Anticommuting sets for the Majorana–Hubbard model on a graph of eight sites and 13 bonds

The γᵢ are Hermitian, with γᵢγⱼ + γⱼγᵢ = 2δᵢⱼ, and act on 16 states, of both fermion parities. A string is a Hermitian product such as iγ₁γ₂, and squares to 1. Enclose the lowest eigenvalue E₀ of
  (a) H = −iγ₁γ₂ − iγ₁γ₃ + iγ₂γ₃ − iγ₂γ₄ + iγ₃γ₄ − iγ₃γ₅ + iγ₄γ₅ − iγ₄γ₆ − iγ₄γ₇ − iγ₅γ₇ + iγ₅γ₈ + 3iγ₆γ₇ + iγ₇γ₈ − 2γ₁γ₂γ₃γ₄
  (b) H = 2iγ₁γ₂ − iγ₁γ₃ + 3iγ₂γ₃ + 3iγ₂γ₄ − iγ₃γ₄ + 2iγ₃γ₅ − iγ₄γ₅ − iγ₄γ₆ + 2iγ₄γ₇ − iγ₅γ₇ + 2iγ₅γ₈ + 2iγ₆γ₇ − iγ₇γ₈ − γ₁γ₃γ₅γ₇ − γ₂γ₄γ₅γ₈

Bounds are rounded outwards (lower ones down, upper ones up). Percentages come from the rounded numbers as printed.

(a) Giving each term its own lowest eigenvalue, E₀ ≥ −17. These terms anticommute:
  iγ₁γ₂ with iγ₁γ₃, iγ₂γ₃, iγ₂γ₄
  iγ₁γ₃ with iγ₂γ₃, iγ₃γ₄, iγ₃γ₅
  iγ₂γ₃ with iγ₂γ₄, iγ₃γ₄, iγ₃γ₅
  iγ₂γ₄ with iγ₃γ₄, iγ₄γ₅, iγ₄γ₆, iγ₄γ₇
  iγ₃γ₄ with iγ₃γ₅, iγ₄γ₅, iγ₄γ₆, iγ₄γ₇
  iγ₃γ₅ with iγ₄γ₅, iγ₅γ₇, iγ₅γ₈, γ₁γ₂γ₃γ₄
  iγ₄γ₅ with iγ₄γ₆, iγ₄γ₇, iγ₅γ₇, iγ₅γ₈, γ₁γ₂γ₃γ₄
  iγ₄γ₆ with iγ₄γ₇, iγ₆γ₇, γ₁γ₂γ₃γ₄
  iγ₄γ₇ with iγ₅γ₇, iγ₆γ₇, iγ₇γ₈, γ₁γ₂γ₃γ₄
  iγ₅γ₇ with iγ₅γ₈, iγ₆γ₇, iγ₇γ₈
  iγ₅γ₈ with iγ₇γ₈
  iγ₆γ₇ with iγ₇γ₈
A sum Σ aP of mutually anticommuting strings squares to Σ a², so it is at least −√(Σ a²). Splitting the terms into such groups,
  −iγ₁γ₂ − iγ₂γ₄ ≥ −√(1 + 1) = −√2
  −iγ₁γ₃ + iγ₂γ₃ + iγ₃γ₄ − iγ₃γ₅ ≥ −√(1 + 1 + 1 + 1) = −2
  −2γ₁γ₂γ₃γ₄ + iγ₄γ₅ − iγ₄γ₆ ≥ −√(4 + 1 + 1) = −√6
  −iγ₄γ₇ − iγ₅γ₇ + 3iγ₆γ₇ + iγ₇γ₈ ≥ −√(1 + 1 + 9 + 1) = −2√3
  iγ₅γ₈ ≥ −1
and E₀ ≥ −3 − √2 − 2√3 − √6 ≥ −10.3279.

Putting a = ⟨P⟩ gives Σ⟨P⟩² ≤ 1 on any such set. These inequalities can be added with weights, even where the sets overlap. The weighted sets
  4 × {iγ₁γ₂, iγ₂γ₃, iγ₂γ₄}
  4 × {iγ₁γ₃, iγ₂γ₃, iγ₃γ₄, iγ₃γ₅}
  6 × {iγ₄γ₅, iγ₄γ₆, iγ₄γ₇, γ₁γ₂γ₃γ₄}
  3 × {iγ₃γ₅, iγ₄γ₅, iγ₅γ₇, iγ₅γ₈}
  8 × {iγ₄γ₇, iγ₅γ₇, iγ₆γ₇, iγ₇γ₈}
add up to 4⟨iγ₁γ₂⟩² + 4⟨iγ₁γ₃⟩² + 8⟨iγ₂γ₃⟩² + 4⟨iγ₂γ₄⟩² + 4⟨iγ₃γ₄⟩² + 7⟨iγ₃γ₅⟩² + 9⟨iγ₄γ₅⟩² + 6⟨iγ₄γ₆⟩² + 14⟨iγ₄γ₇⟩² + 11⟨iγ₅γ₇⟩² + 3⟨iγ₅γ₈⟩² + 8⟨iγ₆γ₇⟩² + 8⟨iγ₇γ₈⟩² + 6⟨γ₁γ₂γ₃γ₄⟩² ≤ 25. By Cauchy–Schwarz, with each squared coupling divided by its coefficient in that sum,
  ⟨H⟩² ≤ 25·(1/4 + 1/4 + 1/8 + 1/4 + 1/4 + 1/7 + 1/9 + 1/6 + 1/14 + 1/11 + 1/3 + 9/8 + 1/8 + 4/6) = 548575/5544,
so E₀ ≥ −9.9474.

For an upper bound, start from the state with iγ₁γ₂ = 1, iγ₃γ₄ = iγ₆γ₇ = iγ₅γ₈ = −1. With c = cos θ and s = sin θ, U = exp(iθG/2) has U†PU = cP + i·sPG if P anticommutes with G. Apply U in turn for
  G = iγ₁γ₄, c₁ = 21/29, s₁ = −20/29
  G = iγ₁γ₃, c₂ = 12/13, s₂ = 5/13
  G = iγ₇γ₈, c₃ = 24/25, s₃ = 7/25
  G = γ₁γ₂γ₄γ₅, c₄ = 24/25, s₄ = 7/25
Only products of the fixed strings have nonzero means in the starting state, so ⟨iγ₁γ₂⟩ = c₁c₂ = 252/377, ⟨iγ₁γ₃⟩ = −s₁c₄ = 96/145, ⟨iγ₂γ₃⟩ = −c₁s₂c₄ = −504/1885, ⟨iγ₂γ₄⟩ = −s₁ = 20/29, ⟨iγ₃γ₄⟩ = −c₁c₂c₄ = −6048/9425, ⟨iγ₃γ₅⟩ = s₄ = 7/25, ⟨iγ₄γ₅⟩ = ⟨iγ₄γ₆⟩ = ⟨iγ₇γ₈⟩ = 0, ⟨iγ₄γ₇⟩ = c₁c₂s₃s₄ = 12348/235625, ⟨iγ₅γ₇⟩ = s₃c₄ = 168/625, ⟨iγ₅γ₈⟩ = −c₃c₄ = −576/625, ⟨iγ₆γ₇⟩ = −c₃ = −24/25, ⟨γ₁γ₂γ₃γ₄⟩ = c₄ = 24/25. This gives ⟨H⟩ = −252/377 − 96/145 − 504/1885 − 20/29 − 6048/9425 − 7/25 − 12348/235625 − 168/625 − 576/625 + 3·(−24/25) − 2·(24/25) ≤ −9.2520.

Hence −9.9474 ≤ E₀ ≤ −9.2520, a gap of 7.5% of the trial energy's depth below the spectrum's mean (at 0). Numerically (uncertified) E₀ ≈ −9.5658, so the lower bound has 55% of the slack. In the numerical ground state the sets have Σ⟨P⟩² ≈ 0.95, 0.97, 0.97, 0.96, 0.97. Equality in the bound would need, among other things, ⟨iγ₄γ₆⟩ ≈ 0.42, ⟨iγ₃γ₅⟩ ≈ 0.36 and ⟨iγ₇γ₈⟩ ≈ −0.31, where that state has 0.11, 0.18 and −0.21.

(b) Term by term, E₀ ≥ −24. These terms anticommute:
  iγ₁γ₂ with iγ₁γ₃, iγ₂γ₃, iγ₂γ₄, γ₁γ₃γ₅γ₇, γ₂γ₄γ₅γ₈
  iγ₁γ₃ with iγ₂γ₃, iγ₃γ₄, iγ₃γ₅
  iγ₂γ₃ with iγ₂γ₄, iγ₃γ₄, iγ₃γ₅, γ₁γ₃γ₅γ₇, γ₂γ₄γ₅γ₈
  iγ₂γ₄ with iγ₃γ₄, iγ₄γ₅, iγ₄γ₆, iγ₄γ₇
  iγ₃γ₄ with iγ₃γ₅, iγ₄γ₅, iγ₄γ₆, iγ₄γ₇, γ₁γ₃γ₅γ₇, γ₂γ₄γ₅γ₈
  iγ₃γ₅ with iγ₄γ₅, iγ₅γ₇, iγ₅γ₈, γ₂γ₄γ₅γ₈
  iγ₄γ₅ with iγ₄γ₆, iγ₄γ₇, iγ₅γ₇, iγ₅γ₈, γ₁γ₃γ₅γ₇
  iγ₄γ₆ with iγ₄γ₇, iγ₆γ₇, γ₂γ₄γ₅γ₈
  iγ₄γ₇ with iγ₅γ₇, iγ₆γ₇, iγ₇γ₈, γ₁γ₃γ₅γ₇, γ₂γ₄γ₅γ₈
  iγ₅γ₇ with iγ₅γ₈, iγ₆γ₇, iγ₇γ₈, γ₂γ₄γ₅γ₈
  iγ₅γ₈ with iγ₇γ₈, γ₁γ₃γ₅γ₇
  iγ₆γ₇ with iγ₇γ₈, γ₁γ₃γ₅γ₇
  iγ₇γ₈ with γ₁γ₃γ₅γ₇, γ₂γ₄γ₅γ₈
  γ₁γ₃γ₅γ₇ with γ₂γ₄γ₅γ₈
Grouping the terms,
  2iγ₁γ₂ + 3iγ₂γ₃ + 3iγ₂γ₄ ≥ −√(4 + 9 + 9) = −√22
  −iγ₃γ₄ − iγ₄γ₆ − γ₂γ₄γ₅γ₈ ≥ −√(1 + 1 + 1) = −√3
  2iγ₃γ₅ − iγ₄γ₅ − iγ₅γ₇ + 2iγ₅γ₈ ≥ −√(4 + 1 + 1 + 4) = −√10
  2iγ₄γ₇ − γ₁γ₃γ₅γ₇ + 2iγ₆γ₇ − iγ₇γ₈ ≥ −√(4 + 1 + 4 + 1) = −√10
  −iγ₁γ₃ ≥ −1
and E₀ ≥ −1 − √3 − 2√10 − √22 ≥ −13.7471.

The weighted sets
  5 × {iγ₁γ₂, iγ₂γ₃, iγ₂γ₄}
  3 × {iγ₁γ₃, iγ₂γ₃, iγ₃γ₄, iγ₃γ₅}
  4 × {iγ₂γ₄, iγ₃γ₄, iγ₄γ₅, iγ₄γ₆, iγ₄γ₇}
  5 × {iγ₃γ₅, iγ₄γ₅, iγ₅γ₇, iγ₅γ₈}
  3 × {iγ₁γ₂, iγ₂γ₃, γ₁γ₃γ₅γ₇, γ₂γ₄γ₅γ₈}
  2 × {iγ₄γ₇, iγ₅γ₇, iγ₆γ₇, iγ₇γ₈}
  3 × {iγ₄γ₇, iγ₆γ₇, iγ₇γ₈, γ₁γ₃γ₅γ₇}
add up to 8⟨iγ₁γ₂⟩² + 3⟨iγ₁γ₃⟩² + 11⟨iγ₂γ₃⟩² + 9⟨iγ₂γ₄⟩² + 7⟨iγ₃γ₄⟩² + 8⟨iγ₃γ₅⟩² + 9⟨iγ₄γ₅⟩² + 4⟨iγ₄γ₆⟩² + 9⟨iγ₄γ₇⟩² + 7⟨iγ₅γ₇⟩² + 5⟨iγ₅γ₈⟩² + 5⟨iγ₆γ₇⟩² + 5⟨iγ₇γ₈⟩² + 6⟨γ₁γ₃γ₅γ₇⟩² + 3⟨γ₂γ₄γ₅γ₈⟩² ≤ 25. By Cauchy–Schwarz,
  ⟨H⟩² ≤ 25·(4/8 + 1/3 + 9/11 + 9/9 + 1/7 + 4/8 + 1/9 + 1/4 + 4/9 + 1/7 + 4/5 + 4/5 + 1/5 + 1/6 + 1/3) = 453415/2772,
so E₀ ≥ −12.7895.

For an upper bound, start from the state with iγ₁γ₃ = 1, iγ₂γ₄ = iγ₆γ₇ = iγ₅γ₈ = −1. Apply U in turn for
  G = iγ₃γ₄, c₁ = 21/29, s₁ = −20/29
  G = iγ₁γ₅, c₂ = 21/29, s₂ = 20/29
  G = iγ₄γ₆, c₃ = 12/13, s₃ = −5/13
  G = iγ₄γ₇, c₄ = 12/13, s₄ = −5/13
Then ⟨iγ₁γ₂⟩ = ⟨iγ₃γ₄⟩ = ⟨iγ₇γ₈⟩ = ⟨γ₁γ₃γ₅γ₇⟩ = 0, ⟨iγ₁γ₃⟩ = c₁c₂ = 441/841, ⟨iγ₂γ₃⟩ = s₁ = −20/29, ⟨iγ₂γ₄⟩ = −c₁c₃c₄ = −3024/4901, ⟨iγ₃γ₅⟩ = −c₁s₂ = −420/841, ⟨iγ₄γ₅⟩ = −s₁s₂c₃c₄ = 57600/142129, ⟨iγ₄γ₆⟩ = −c₃s₄ = 60/169, ⟨iγ₄γ₇⟩ = s₃ = −5/13, ⟨iγ₅γ₇⟩ = s₁s₂c₃s₄ = 24000/142129, ⟨iγ₅γ₈⟩ = −c₂ = −21/29, ⟨iγ₆γ₇⟩ = −c₃c₄ = −144/169, ⟨γ₂γ₄γ₅γ₈⟩ = −c₁c₂c₃c₄ = −63504/142129. This gives ⟨H⟩ = −441/841 + 3·(−20/29) + 3·(−3024/4901) + 2·(−420/841) − 57600/142129 − 60/169 + 2·(−5/13) − 24000/142129 + 2·(−21/29) + 2·(−144/169) + 63504/142129 ≤ −9.8472.

Hence −12.7895 ≤ E₀ ≤ −9.8472, a gap of 30% of the trial energy's depth below the spectrum's mean (at 0). Numerically E₀ ≈ −10.4718, so the lower bound has 79% of the slack. In the ground state the sets have Σ⟨P⟩² ≈ 0.92, 0.87, 0.74, 0.84, 0.76, 0.96, 0.88. Equality in the bound would need, among other things, ⟨iγ₂γ₄⟩ ≈ −0.65, ⟨iγ₁γ₃⟩ ≈ 0.65 and ⟨γ₂γ₄γ₅γ₈⟩ ≈ 0.65, where that state has −0.40, −0.04 and −0.04.